A ladder of bounds on the lowest ¹Σ⁺, ³Σ⁺ and ³Π levels of BeLi⁵⁺ at R = 0.25 bohr

Two electrons move in the continuum around fixed nuclei: Be and Li are a distance R apart, where R = 0.25. In atomic units Ĥ = h₁ + h₂ + 1/r₁₂, with h = −∇²/2 − 4/r_Be − 3/r_Li. Energies omit the nuclear repulsion, 12/0.25 = 48. The point group is C∞v, of whose rotations about the z axis only multiples of 45° are used to sort the states. In each of the sectors ¹Σ⁺ (totally symmetric), ³Σ⁺ and ³Π (transforming like x), the levels are E₀ ≤ E₁ ≤ …, with each multiplet counted once. Enclose E₀.

Bounds are rounded outwards (lower ones and ρ down, upper ones up). Percentage gaps come from the printed numbers.

The simplest bound unites the centres. With the hydrogen-like g_A = −∇²/2 − 7/r_A, h = (4/7)g_Be + (3/7)g_Li, so dropping the repulsion and filling each g's shells gives at least −49 for singlets (1s²) and −30.625 for triplets (1s 2s). The states of h below −1.28 are counted by the eigenvalues above 1 of its Birman–Schwinger kernel. Expanding that in 1300 Sturmians, with a bound on the rest, shows that eigenvalue number 31 is at most 0.894, so there are only 30: 10×σ + 6×π + 3×δ + φ. Gaussian orbitals |i⟩ approximate those, and 5×σ + 3×π + δ more allow for correlation. Bounds on their residuals prove h ≥ Σ eᵢ|i⟩⟨i| − 1.28(1 − P), where P projects on all 43. These are the main ones used below, with their radius about the centre of charge, their mean inverse distance from each kind of centre (which shows where they sit) and their e:

orbital | √⟨r²⟩ | ⟨1/r_Be⟩ | ⟨1/r_Li⟩ | e
1σ | 0.319 | 4.77 | 4.27 | −18.680
2σ | 0.709 | 2.05 | 2.12 | −6.729
1π | 0.819 | 1.63 | 1.61 | −5.877
3σ | 1.06 | 1.43 | 1.36 | −5.320
4σ | 1.8 | 0.86 | 0.87 | −2.887
5σ | 1.6 | 0.79 | 0.79 | −2.750
2π | 1.6 | 0.78 | 0.79 | −2.735
3π | 2.0 | 0.74 | 0.74 | −2.649
4π | 3.2 | 0.44 | 0.44 | −1.537

¹Σ⁺ has 15·16/2 (σ⊗σ) + 9·10/2 (π⊗π) + 4·5/2 (δ⊗δ) + 1·2/2 (φ⊗φ) = 176 configurations. ³Σ⁺ has 15·14/2 (σ⊗σ) + 9·8/2 (π⊗π) + 4·3/2 (δ⊗δ) = 147 configurations. ³Π has 15·9 (σ⊗π) + 9·4 (π⊗δ) + 4·1 (δ⊗φ) = 175 configurations. Without repulsion a configuration has its bare energy, the sum of its e. A state with an electron outside P is only known to lie above −18.680 − 1.28 = −19.960, a ceiling on every bound from these orbitals. Bazley's projection restores part of the repulsion: by Cauchy–Schwarz, 1/r₁₂ is at least the operator that is (Q r₁₂ Q)⁻¹ on a set Q of configurations and 0 elsewhere, so that replacement lowers every level.

Alone in Q, a configuration is lifted by 1/⟨r₁₂⟩, which is less than its true ⟨1/r₁₂⟩, while the others stay at their bare energies. The lowest few are:

sector | configuration | bare | ⟨r₁₂⟩ | bare + 1/⟨r₁₂⟩ | ⟨1/r₁₂⟩
¹Σ⁺ | (1σ)² | −18.680 − 18.680 = −37.360 | 0.4059 | −34.90 | 3.29
¹Σ⁺ | 1σ 2σ | −18.680 − 6.729 = −25.409 | 0.6574 | −23.89 | 2.11
¹Σ⁺ | 1σ 3σ | −18.680 − 5.320 = −24.000 | 1.021 | −23.02 | 1.37
¹Σ⁺ | 1σ 4σ | −18.680 − 2.887 = −21.567 | 1.702 | −20.98 | 0.853
³Σ⁺ | 1σ 2σ | −18.680 − 6.729 = −25.409 | 0.7564 | −24.09 | 1.58
³Σ⁺ | 1σ 3σ | −18.680 − 5.320 = −24.000 | 1.038 | −23.04 | 1.13
³Σ⁺ | 1σ 4σ | −18.680 − 2.887 = −21.567 | 1.714 | −20.98 | 0.746
³Σ⁺ | 1σ 5σ | −18.680 − 2.750 = −21.430 | 1.508 | −20.77 | 0.784
³Π | 1σ 1π | −18.680 − 5.877 = −24.557 | 0.8372 | −23.36 | 1.43
³Π | 1σ 2π | −18.680 − 2.735 = −21.415 | 1.518 | −20.76 | 0.777
³Π | 1σ 3π | −18.680 − 2.649 = −21.329 | 1.869 | −20.79 | 0.689
³Π | 1σ 4π | −18.680 − 1.537 = −20.217 | 3.003 | −19.88 | 0.437

With Q made of all configurations of the lowest orbitals (120 s in all), each sector's first two levels are bounded as follows:

orbitals | size of Q in ¹Σ⁺ | E₀ ≥ | E₁ ≥ | size of Q in ³Σ⁺ | E₀ ≥ | E₁ ≥ | size of Q in ³Π | E₀ ≥ | E₁ ≥
1 | 1 | −34.897 | −25.409 | 0 | −25.409 | −24.000 | 0 | −24.557 | −21.415
2 | 3 | −34.880 | −24.000 | 1 | −24.087 | −24.000 | 0 | −24.557 | −21.415
4 | 4 | −34.867 | −24.000 | 1 | −24.087 | −24.000 | 2 | −23.363 | −21.415
5 | 7 | −34.803 | −23.887 | 3 | −24.070 | −23.037 | 3 | −23.351 | −21.415
7 | 16 | −34.797 | −23.822 | 10 | −24.032 | −23.035 | 5 | −23.351 | −21.415
13 | 22 | −34.792 | −23.818 | 13 | −24.030 | −23.032 | 18 | −23.311 | −20.765
18 | 47 | −34.773 | −23.798 | 34 | −24.016 | −23.003 | 36 | −23.308 | −20.763
30 | 83 | −34.764 | −23.797 | 63 | −24.014 | −22.995 | 81 | −23.297 | −20.741
36 | 117 | −34.680 | −23.715 | 93 | −23.964 | −22.952 | 116 | −23.247 | −20.731
43 | 176 | −34.370 | −23.569 | 147 | −23.897 | −22.921 | 175 | −23.197 | −20.705

For a normalized ψ of K symmetrized correlated Gaussians, λ = ⟨Ĥ⟩ is an upper bound and r = (Ĥ − λ)ψ is the residual. If λ < ρ ≤ E₁, then (Ĥ − E₀)(Ĥ − ρ) ≥ 0, which gives Temple's E₀ ≥ λ − ‖r‖²/(ρ − λ). Even with half its kinetic energy, h is certified to stay above −30. So with T the electrons' kinetic energy and any s > 0, Ĥ + c ≥ (T + s)/2 for c = 60 + s/2. Dividing the product by Ĥ + c discounts the residual's short wavelengths, and gives the weighted bound E₀ ≥ λ − μ(ρ + c)/(ρ − λ) for a certified μ ≥ 2⟨r|(T + s)⁻¹|r⟩. Both norms are rounded up far enough to cover the rounding of λ.

¹Σ⁺ has ρ = −23.569, s = 20 and c = 70:

K | λ | ‖r‖² | μ | Temple's bound | weighted bound | seconds
4 | −33.988 | 163 | 0.423 | −49.7 | −35.874 | 0.07
8 | −34.134 | 109 | 0.120 | −44.5 | −34.662 | 0.2
16 | −34.175 | 52.2 | 0.0241 | −39.10 | −34.281 | 0.4
32 | −34.1847 | 23.3 | 0.00279 | −36.38 | −34.1970 | 1.2
64 | −34.185765 | 7.74 | 0.000203 | −34.915 | −34.186653 | 2.4
128 | −34.1858356 | 2.97 | 1.42×10⁻⁵ | −34.466 | −34.1858978 | 6.3
256 | −34.18584001 | 1.67 | 2.25×10⁻⁶ | −34.344 | −34.18584986 | 21

In the last row ρ − λ = 10.61684001, so the weighted bound subtracts 2.25×10⁻⁶·46.431/10.61684001 ≤ 0.00000985.

³Σ⁺ has ρ = −22.921, s = 20 and c = 70:

K | λ | ‖r‖² | μ | Temple's bound | weighted bound | seconds
4 | −22.799 | 101 | 0.247 | no bound | no bound | 0.06
8 | −23.625 | 111 | 0.437 | −181.3 | −52.849 | 0.2
16 | −23.823 | 64.0 | 0.102 | −94.8 | −29.147 | 0.4
32 | −23.868 | 31.5 | 0.0141 | −57.2 | −24.569 | 0.8
64 | −23.8744 | 12.8 | 0.00151 | −37.4 | −23.9490 | 2.1
128 | −23.87502 | 4.47 | 0.000116 | −28.57 | −23.88075 | 6.5
256 | −23.875066 | 2.14 | 1.90×10⁻⁵ | −26.12 | −23.876004 | 23

In the last row ρ − λ = 0.954066, so the weighted bound subtracts 1.90×10⁻⁵·47.079/0.954066 ≤ 0.000938.

³Π has ρ = −20.705, s = 20 and c = 70 (its Gaussians also reach ³Φ, which Bazley's bound puts above −19.960):

K | λ | ‖r‖² | μ | Temple's bound | weighted bound | seconds
4 | −22.915 | 121 | 0.521 | −77.7 | −34.537 | 0.1
8 | −23.123 | 60.9 | 0.105 | −48.4 | −25.264 | 0.3
16 | −23.171 | 34.2 | 0.0171 | −37.1 | −23.513 | 0.6
32 | −23.1788 | 14.1 | 0.00195 | −28.88 | −23.2177 | 1.6
64 | −23.17957 | 7.29 | 0.000312 | −26.13 | −23.18579 | 3.5
128 | −23.17965 | 2.20 | 9.63×10⁻⁵ | −24.069 | −23.18157 | 9.3
256 | −23.179685 | 1.92 | 2.29×10⁻⁵ | −23.956 | −23.180142 | 38

In the last row ρ − λ = 2.474685, so the weighted bound subtracts 2.29×10⁻⁵·49.295/2.474685 ≤ 0.000457.

Here are the lower bounds together. In brackets is each one's gap to the best upper bound, relative to the ionization energy (the ion's ground energy, from a separate trial function, less this level's upper bound: −18.676 + 34.185 = 15.509 for ¹Σ⁺, −18.676 + 23.875 = 5.199 for ³Σ⁺, −18.676 + 23.179 = 4.503 for ³Π).

method | ¹Σ⁺ | ³Σ⁺ | ³Π
united centres | −49 (96%) | −30.625 (130%) | −30.625 (165%)
bare | −37.360 (20%) | −25.409 (30%) | −24.557 (31%)
Bazley, one configuration | −34.897 (4.6%) | −24.087 (4.1%) | −23.363 (4.1%)
Bazley, 43 orbitals | −34.370 (1.2%) | −23.897 (0.42%) | −23.197 (0.38%)
Temple | −34.344 (1.0%) | −26.12 (43%) | −23.956 (17%)
weighted | −34.18584986 (0.000064%) | −23.876004 (0.018%) | −23.180142 (0.010%)
E₀ ∈ | [−34.18584986, −34.18584001] | [−23.876004, −23.875066] | [−23.180142, −23.179685]

³Σ⁺ − ¹Σ⁺ is in [10.30983601, 10.31078386], and the first row whose bound on ³Σ⁺ proves that order is "united centres". ³Π − ¹Σ⁺ is in [11.00569801, 11.00616486], and the first row whose bound on ³Π proves that order is "united centres". Adding 48 for the centres puts ¹Σ⁺ above 13.814, at least 27.411 above separated ground-state Be²⁺ + Li³⁺ (at most −(4 − 5/16)² ≤ −13.597, by a screened 1s² trial function). Adding 48 for the centres puts ³Σ⁺ above 24.123, at least 36.623 above separated ground-state Be³⁺ + Li²⁺ (−8 − 9/2 = −12.5). The lowest triplet is ³Σ⁺, as the same methods give ³Π ≥ −23.180142, ³Δ ≥ −20.681 and at least −19.960 in every other sector. The last trial functions have these means, which are not bounds (Σ runs over the electrons, and equivalent centres are averaged):

state | kinetic energy | r₁₂ | 1/r₁₂ | Σ1/r_Be | Σ1/r_Li
¹Σ⁺ | 24.248 | 0.435 | 3.047 | 9.165 | 8.274
³Σ⁺ | 19.523 | 0.819 | 1.470 | 6.596 | 6.161
³Π | 17.484 | 0.916 | 1.312 | 6.214 | 5.706